Levels of the one-dimensional well e^(−x²) + e^(−4x²), from integrals of the potential

On the whole line, H = −d²/dx² − g v(x), with v = e^(−x²) + e^(−4x²). Write its levels as −κ², with κ₁ > κ₂ > …. Bound κ₁ for g = 0.3, 0.8, 2.1, 4, 8 and 20, using only integrals of v and its derivatives. Relative errors are in brackets.

Bounds are rounded outwards (lower ones down, upper ones up). Percentages come from the printed numbers.

The Faddeev–Zakharov trace identities say that Σκ = I₁ + m₀, Σκ³ = I₃ − 3m₂, Σκ⁵ = I₅ + 5m₄ and Σκ⁷ = I₇ − 7m₆. The I are the Korteweg–de Vries integrals below, and mₙ = −∫₀^∞ kⁿ ln|t(k)| dk/π, where t is the transmission amplitude. Since |t| ≤ 1, the mₙ are moments of a positive measure, and dropping them gives bounds that alternate in direction.

Here v′ = −2x e^(−x²) − 8x e^(−4x²) and v″ = (4x² − 2)e^(−x²) + (64x² − 8)e^(−4x²). Over the whole line, and enclosed in interval arithmetic,
∫v = 3√π/2 ≈ 2.658681
∫v² = (8√5 + 15√2)√π/20 ≈ 3.465302
∫v³ = (1 + √3/2 + √6/2)√π ≈ 5.478248
∫v⁴ = 3√π/4 + 3√10 √π/5 + 4√7 √π/7 + 4√13 √π/13 ≈ 9.338394
∫v′² = (32√5 + 75√2)√π/50 ≈ 6.296472
∫vv′² = (32 + 9√6 + 12√3)√π/18 ≈ 7.368486
∫v″² = 13.5√2 √π + 3.072√5 √π ≈ 46.01482

I₁ = (1/4)∫gv ≈ 0.6646702g
I₃ = (3/16)∫g²v² ≈ 0.6497441g²
I₅ = (5/32)∫(g³v³ − g²v′²/2) ≈ 0.8559762g³ − 0.4919119g²
I₇ = (35/256)∫(g⁴v⁴ − 2g³vv′² + g²v″²/5) ≈ 1.276734g⁴ − 2.014820g³ + 1.258218g²

For g ≤ 2.1 there is exactly one level: I₁ > 0 requires one, a wall at x = 0 removes at most one, and a validated node count finds none on either side of it. So κ₁ lies above I₁ and I₅^(1/5) (if I₅ > 0), and below I₃^(1/3) and I₇^(1/7). Cauchy–Schwarz does better: m₂² ≤ m₀m₄ raises the lower bound, and m₄² ≤ m₂m₆ lowers the upper one. Errors are measured from the middle of the node count's interval.
- g = 0.3: the four integrals are about 0.199401, 0.0584770, −0.0211607 and 0.0691810. So κ₁ is above 0.199 (39%), and below 0.389 (19%) and 0.683 (109%). Cauchy–Schwarz leaves 0.246 (25%) to 0.366 (12%), and node counting gives 0.3262 < κ₁ < 0.3263.
- g = 0.8: the four integrals are about 0.531736, 0.415836, 0.123436 and 0.296622. So κ₁ is above 0.531 (26%) and 0.658 (8.0%), and below 0.747 (4.5%) and 0.841 (18%). Cauchy–Schwarz leaves 0.687 (3.9%) to 0.729 (2.0%), and node counting gives 0.7149 < κ₁ < 0.7150.
- g = 2.1: the four integrals are about 1.39581, 2.86537, 5.75786 and 11.7195. So κ₁ is above 1.395 (1.8%) and 1.41922 (0.047%), and below 1.42035 (0.033%) and 1.4214 (0.11%). Cauchy–Schwarz leaves 1.41927 (0.043%) to 1.419961 (0.0056%), and node counting gives 1.419881 < κ₁ < 1.419882.

With any number of levels, κ₁³ ≤ I₃, κ₁⁷ ≤ I₇ and κ₁² ≥ I₅/I₃. If κ₁³ has to exceed I₃/2, then κ₁⁵ + (I₃ − κ₁³)^(5/3) ≥ I₅ is stronger.
- g = 4: the four integrals are about 2.65868, 10.3959, 46.9119 and 218.027. So κ₁ is below 2.183 (1.2%) and 2.15811 (0.0078%), and above 2.124 (1.6%) and 2.15738 (0.026%). As I₁ exceeds the best upper bound, there are at least two levels. Node counting gives 2.157942 < κ₁ < 2.157943, and numerically κ ≈ 2.1579 and 0.67682, whose cubes make up 99.6% of I₃.
- g = 8: the four integrals are about 5.31736, 41.5836, 406.777 and 4278.44. So κ₁ is below 3.47 (5.3%) and 3.3019 (0.20%), and above 3.12 (5.3%) and 3.2940 (0.042%). As I₁ exceeds the best upper bound, there are at least two levels. Node counting gives 3.29538 < κ₁ < 3.29539, and numerically κ ≈ 3.295, 1.786 and 0.3909, whose cubes make up 99.9% of I₃.
- g = 20: the four integrals are about 13.2934, 259.898, 6651.04 and 188662. So κ₁ is below 6.39 (14%) and 5.672 (1.5%), and above 5.05 (9.6%). As I₁ exceeds twice the best upper bound, there are at least three levels. Node counting gives 5.5881 < κ₁ < 5.5882, and numerically κ ≈ 5.58817, 4.04442, 2.59129 and 1.21860, whose cubes make up 99.99% of I₃.